Effective mass along ∇x from the ground state's density, in a body-centred cubic lattice with space group I2₁3

In the infinite continuum, H = −∇² + (∇²√ρ)/√ρ has ground state √ρ, where

ρ = 1 + 0.25 C₁ − 0.4 C₂
C₁ = sin(x + y) + sin(x − y) + cyclic
C₂ = cos 2x sin y cos z + cyclic

For small k along ∇x the lowest band is φ|k|². Bound φ = m/m*, which is also a mean-field condensate's superfluid fraction at this density. “+ cyclic” adds the two images, under x → y → z → x, of all the terms before it in its sum.

Bounds are rounded outwards (lower ones down, upper ones up). Percentages come from the printed numbers.

For periodic u, the state √ρ exp(iκ(x + u)) has energy κ²J, where J = ⟨ρ|∇(x + u)|²⟩ is a mean over the cell. The best u is exact to order κ², so φ = min J. Subdividing the cell proves 0.08 ≤ ρ ≤ 1.92, so φ ≥ 0.08. By Cauchy–Schwarz, any conserved current also gives a lower bound. A uniform one gives φ ≥ 1/⟨1/ρ⟩ ≥ 0.62, and straight streamlines (Leggett) the mean of each line's harmonic mean, φ ≥ 0.75. At fixed x, ρ averages to 1, so no u(x) improves on φ ≤ 1.

Any u has a residual r = ∇·ρ∇(x + u), and correcting it would lower J by exactly ⟨r (−∇·ρ∇)⁻¹ r⟩. Replacing ρ there by its extremes puts the minimum between J − R/0.08 and J − R/1.92, where R = ⟨r (−∇²)⁻¹ r⟩. These 31 waves are needed, with −∇²f = tf:

wave | t | mean square
f₁ = cos x cos y | 2 | 1/4
f₂ = sin x sin z | 2 | 1/4
f₃ = sin 2x sin y cos z | 6 | 1/8
f₄ = sin x cos 2y sin z | 6 | 1/8
f₅ = cos x cos y cos 2z | 6 | 1/8
f₆ = cos y sin z | 2 | 1/4
f₇ = sin 2x | 4 | 1/2
f₈ = cos 2x cos y sin z | 6 | 1/8
f₉ = cos x sin 2y cos z | 6 | 1/8
f₁₀ = sin x sin y sin 2z | 6 | 1/8
f₁₁ = sin 2x cos 2y | 8 | 1/4
f₁₂ = sin 2x cos 2z | 8 | 1/4
f₁₃ = cos 3y sin z | 10 | 1/4
f₁₄ = cos y sin 3z | 10 | 1/4
f₁₅ = sin 2x cos 2y cos 2z | 12 | 1/8
f₁₆ = cos 3x sin 2y cos z | 14 | 1/8
f₁₇ = sin 3x sin y sin 2z | 14 | 1/8
f₁₈ = cos 2x cos 3y sin z | 14 | 1/8
f₁₉ = cos 2x cos y sin 3z | 14 | 1/8
f₂₀ = sin x sin 3y sin 2z | 14 | 1/8
f₂₁ = cos x sin 2y cos 3z | 14 | 1/8
f₂₂ = sin 4x | 16 | 1/2
f₂₃ = cos 3y sin 3z | 18 | 1/4
f₂₄ = sin 4x cos 2y | 20 | 1/4
f₂₅ = sin 4x cos 2z | 20 | 1/4
f₂₆ = sin 2x cos 4y | 20 | 1/4
f₂₇ = sin 3x sin 3y sin 2z | 22 | 1/8
f₂₈ = cos 3x sin 2y cos 3z | 22 | 1/8
f₂₉ = cos 2x cos 3y sin 3z | 22 | 1/8
f₃₀ = sin 4x cos 2y cos 2z | 24 | 1/8
f₃₁ = sin 2x cos 4y cos 2z | 24 | 1/8

∇x·∇C₁ = 2 f₁ − 2 f₂ and ∇x·∇C₂ = −2 f₃ − f₄ + f₅. So u = 0 has r = 0.5 f₁ − 0.5 f₂ + 0.8 f₃ + 0.4 f₄ − 0.4 f₅ and R = 0.5²×(1/4)/2 + 0.5²×(1/4)/2 + 0.8²×(1/8)/6 + 0.4²×(1/8)/6 + 0.4²×(1/8)/6 ≈ 0.08250, giving −0.04 ≤ φ ≤ 0.96, which gains nothing from below. Next vary u in f₁, f₂, f₃ and f₄.

−∇·(C₁∇f₁) = f₆ + f₇ + 3 f₈ + 3 f₉ + 2 f₁₁
−∇·(C₂∇f₁) = −(1/4) f₆ + (1/4) f₈ + (1/4) f₉ + (1/2) f₁₂ + (3/4) f₁₃ + f₁₅ + (5/4) f₁₆ + (5/4) f₁₈
−∇·(C₁∇f₂) = f₆ + f₇ − 3 f₈ + 3 f₁₀ − 2 f₁₂
−∇·(C₂∇f₂) = (1/4) f₆ + (1/4) f₈ − (1/4) f₁₀ + (1/2) f₁₁ + (3/4) f₁₄ − f₁₅ + (5/4) f₁₇ − (5/4) f₁₉
−∇·(C₁∇f₃) = 2 f₇ + (5/2) f₉ + (5/2) f₁₀ − 3 f₁₁ + 3 f₁₂ − 4 f₁₅ − (9/2) f₁₆ + (9/2) f₁₇
−∇·(C₂∇f₃) = (3/8) f₉ − (3/8) f₁₀ − (7/8) f₁₆ − (7/8) f₁₇ + (7/8) f₂₀ + (7/8) f₂₁ + f₂₂ − (5/4) f₂₄ + (5/4) f₂₅ + (11/8) f₂₇ − (11/8) f₂₈ − (3/2) f₃₀
−∇·(C₁∇f₄) = (3/2) f₆ − (5/2) f₈ − (5/2) f₁₀ + 3 f₁₁ + (7/2) f₁₃ − 4 f₁₅ − (9/2) f₁₈ + (9/2) f₂₀
−∇·(C₂∇f₄) = −(1/8) f₆ + (1/4) f₇ + (3/8) f₈ + (3/8) f₁₀ − (1/2) f₁₂ − (5/8) f₁₃ + (5/8) f₁₄ − (7/8) f₁₇ + (7/8) f₁₈ − (7/8) f₁₉ − (7/8) f₂₀ + (9/8) f₂₃ + (5/4) f₂₆ + (11/8) f₂₇ − (11/8) f₂₉ − (3/2) f₃₁

With coefficients c₁, c₂, c₃ and c₄, J = 1 − 0.25 c₁ + 0.25 c₂ − 0.2 c₃ − 0.1 c₄ + 0.5 c₁² + 0.5 c₂² + 0.75 c₃² + 0.75 c₄². Near its minimum, u = 0.25 f₁ − 0.25 f₂ + 0.13 f₃ + 0.07 f₄ has J ≈ 0.921 and
r = 0.02 f₃ − 0.02 f₄ − 0.4 f₅ − 0.07975 f₆ − 0.058 f₇ − 0.32075 f₈ − 0.22425 f₉ + 0.166 f₁₀ − 0.13 f₁₁ − 0.1865 f₁₂ − 0.00375 f₁₃ − 0.0575 f₁₄ + 0.4 f₁₅ + 0.22575 f₁₆ − 0.34125 f₁₇ + 0.22825 f₁₈ + 0.1005 f₁₉ − 0.05775 f₂₀ + 0.0455 f₂₁ + 0.052 f₂₂ + 0.0315 f₂₃ − 0.065 f₂₄ + 0.065 f₂₅ + 0.035 f₂₆ + 0.11 f₂₇ − 0.0715 f₂₈ − 0.0385 f₂₉ − 0.078 f₃₀ − 0.042 f₃₁.
Then R ≈ 0.01416 (its largest parts being 24% from f₅, 15% from f₈ and 12% from f₁₅), so 0.74 ≤ φ ≤ 0.92. The best u has the symmetry of ∇x·∇ρ, and all such waves up to a cutoff give:

symmetrized waves in u | J ≤ | φ ≥ | φ ≤ | width/(1 − φ) | time
10 with t ≤ 6 | 0.912 | 0.814 | 0.908 | 93% | 1 ms
33 with t ≤ 14 | 0.903 | 0.873 | 0.902 | 29% | 1 ms
79 with t ≤ 26 | 0.9003 | 0.8898 | 0.8998 | 9.9% | 6 ms
190 with t ≤ 50 | 0.8990 | 0.8965 | 0.8989 | 2.4% | 15 ms
428 with t ≤ 86 | 0.89870 | 0.89808 | 0.89867 | 0.58% | 26 ms

So 1.11275 ≤ m*/m ≤ 1.11349. The table's percentages take 1 − φ as 0.10133. Second order in ρ − 1 gives 1 − 0.08250, which is provably too high, by about 19% of 1 − φ.

Changing the modulation gives:

ρ | second order | certified φ
1 + 0.125 C₁ − 0.2 C₂ | 0.979 | [0.978, 0.979]
1 − 0.4 C₂ | 0.980 | [0.979, 0.980]
1 + 0.25 C₁ | 0.938 | [0.930, 0.931]